The ground-state spin of Fe₅Mn₄ as an elongated square pyramid

Sites 1, 2, 3, 4, 9 are Fe³⁺ (s = 5/2); sites 5, 6, 7, 8 are Mn³⁺ (s = 2). H = Σ J Sᵢ·Sⱼ over 16 bonds (model values, cm⁻¹):
J = 50 on 1–2, 1–4, 1–9, 2–3, 2–9, 3–4, 3–9, 4–9
J = 30 on 1–5, 2–6, 3–7, 4–8
J = 20 on 5–6, 5–8, 6–7, 7–8
Without diagonalizing, which total spin from 1/2 to 41/2 has the least energy E(S)? M is the total Sᶻ.

Bounds, including those in the coupled state's steps, are rounded outwards (lower ones down, upper ones up) unless marked “about”. Differences and the percentage come from the printed bounds.

Lieb–Mattis fails on the loop 1–2–9–1, with its 3 antiferromagnetic bonds. A best collinear state turns 2, 4, 5, 7 down and frustrates 1–9, 3–9, for an energy −3420 + 2×625 = −2170 and |M| = 5/2.

S(A) sums the spins on the sites A, and a ⊗ b → c gives the sizes of two spins and of their sum. In a coupled state Sᵢ acts as gᵢS(A) (projection theorem), with g = 1 at first. Joining A to B adds the energy K times the product S(A)·S(B), where K = Σ J gᵢgⱼ over the bonds between them:
  Align S(2,4) to 5: g = 1/2.
  Align S(3,6,8) to 13/2: g = 4/13 for s = 2 and 5/13 for s = 5/2.
  S(3,6,8) with S₇, 13/2 ⊗ 2 → 9/2: product (24.75 − 48.75 − 6)/2 = −15, K = 30×(5/13) + 2×20×(4/13) = 310/13, energy −4650/13; g scales by (48.75 − 15)/24.75 = 15/11 and −4/11.
  S₁ with S(3,6,7,8), 5/2 ⊗ 9/2 → 7: product (56 − 8.75 − 24.75)/2 = 11.25, K = 0, energy 0; g scales by (8.75 + 11.25)/56 = 5/14 and 9/14.
  S(1,3,6,7,8) with S₅, 7 ⊗ 2 → 5: product (30 − 56 − 6)/2 = −16, K = 30×(5/14) + 2×20×(270/1001) = 3075/143, energy < −344.055; g scales by (56 − 16)/30 = 4/3 and −1/3.
  S(1,3,5,6,7,8) with S(2,4), 5 ⊗ 5 → 2: product (6 − 30 − 30)/2 = −27, K = 2×50×(10/21)×(1/2) + 2×50×(450/1001)×(1/2) + 2×30×(360/1001)×(1/2) > 57.07625, energy < −1541.058; g scales by 1/2 and 1/2.
  S(1…8) with S₉, 2 ⊗ 5/2 → 1/2: product (0.75 − 6 − 8.75)/2 = −7, K = 50×(5/21) + 2×50×(1/4) + 50×(225/1001) > 48.1435, energy < −337.004.
So min E ≤ −4650/13 − 344.055 − 1541.058 − 337.004 < −2579.8, with S = 1/2. A matrix-product state certifies E(1/2) ≤ −2645.1. Any sector with a lower bound above that is out.

Split H − (6180/41)M into solvable pieces, whose minima add up to a lower bound. M′ is a piece's own M:
  (260/41) S₁·S₅ − (650/41)M′ is least at 5/2 ⊗ 2 → 3/2: (260/41)×(−11/2) − (650/41)×(3/2) = −2405/41; likewise S₂·S₆, S₃·S₇ and S₄·S₈
  (360/41) S₁·S(2,4,5) is least at 5/2 ⊗ 7 → 9/2: (360/41)×(−20) = −7200/41; likewise S₂·S(1,3,6), S₃·S(2,4,7) and S₄·S(1,3,8)
  (25/2) S(1,2,9)² − (1545/41)M′ is least at spin 3/2: (25/2)×(15/4) − (1545/41)×(3/2) = −3165/328; likewise S(1,4,9)², S(2,3,9)² and S(3,4,9)²
  (305/41) S(1,6)·S(2,5) − (1220/41)M′ is least at 9/2 ⊗ 9/2 → 3: (305/41)×(−75/4) − (1220/41)×3 = −915/4; likewise S(1,8)·S(4,5), S(2,7)·S(3,6) and S(3,8)·S(4,7)
  (515/41) S(5,7)·S(6,8) − (3090/41)M′ is least at 4 ⊗ 4 → 5: (515/41)×(−5) − (3090/41)×5 = −18025/41
Bonds in several pieces get their full J: 25 + 2×360/41 + 305/41 = 50 on 1–2; 360/41 + 2×305/41 + 260/41 = 30 on 1–5; 2×25 = 50 on 1–9; 515/41 + 305/41 = 20 on 5–6 (and bonds equivalent by symmetry). The pieces' fields total 2×1545/41 + 2×1220/41 + 650/41 = 6180/41 on 1, 2, 3, 4; 3090/41 + 2×1220/41 + 650/41 = 6180/41 on 5, 6, 7, 8; 4×1545/41 = 6180/41 on 9. Subtract the squares' s(s+1) terms, 2625/2. The sum is −4×2405/41 − 4×7200/41 − 4×3165/328 − 4×915/4 − 18025/41 − 2625/2 = −149355/41, so at M = S, E(S) ≥ −149355/41 + (6180/41)S. That reaches −2645.1 at S ≈ 6.62, and excludes S ≥ 15/2.

A moment bound minimizes ⟨H⟩ requiring only ⟨O†O⟩ ≥ 0 for spin polynomials O of a given degree (at degree 3, scalars and vectors on connected sites), and that S² acts as S(S+1) in the moments used. Optimality adds two facts about a sector's lowest state: ⟨[H, Sᵢ·Sⱼ×Sₖ]⟩ = 0, and ⟨[O, [H, O]]⟩ ≥ 0 for O = Σ c Sᵢ·Sⱼ. Certified bounds on E(S) (costs are for S = 1/2), with a dash where one wasn't run:
S | multiplets | degree 1 (9 moments, <0.1 s) ≥ | degree 2 (125, 0.1 s) ≥ | + optimality (125, 0.2 s) ≥ | + degree 3 (753, 1 s) ≥ | trial ≤
1/2 | 16,065 | −3300.7 | −2652.0 | −2650.7 | −2645.7 | −2645.1
3/2 | 30,300 | −3289.8 | −2642.4 | −2640.1 | −2629.0 | −2627.0
5/2 | 41,200 | −3255.2 | −2607.3 | – | – | –
7/2 | 47,840 | −3197.5 | −2545.0 | – | – | –
9/2 | 49,995 | −3116.6 | −2459.1 | – | – | –
11/2 | 48,100 | −3012.1 | −2349.5 | – | – | –
13/2 | 43,085 | −2883.7 | −2215.5 | – | – | –
The spins not listed are already excluded.

Degree 1 removes none; degree 2 removes S = 3/2 to 13/2. E(1/2) is enclosed to 0.6 cm⁻¹ (0.023% of 2645.1). So the ground state has S = 1/2, and not the collinear 5/2. The lowest level of another spin lies between −2629 + 2645.1 = 16.1 and −2627 + 2645.7 = 18.7 cm⁻¹ higher. In H − hM, no higher spin crosses before h = 16.1 cm⁻¹, about 17 T at g = 2 (0.9337 cm⁻¹ per tesla).

Uncertified, symmetrized ⟨Sᵢ·Sⱼ⟩ at S = 1/2 in the last relaxation (trial state in brackets), for one bond of each symmetry class: −6.10 (−6.10) on 1–2, −5.40 (−5.40) on 1–5, −2.06 (−2.06) on 1–9, −4.57 (−4.57) on 5–6.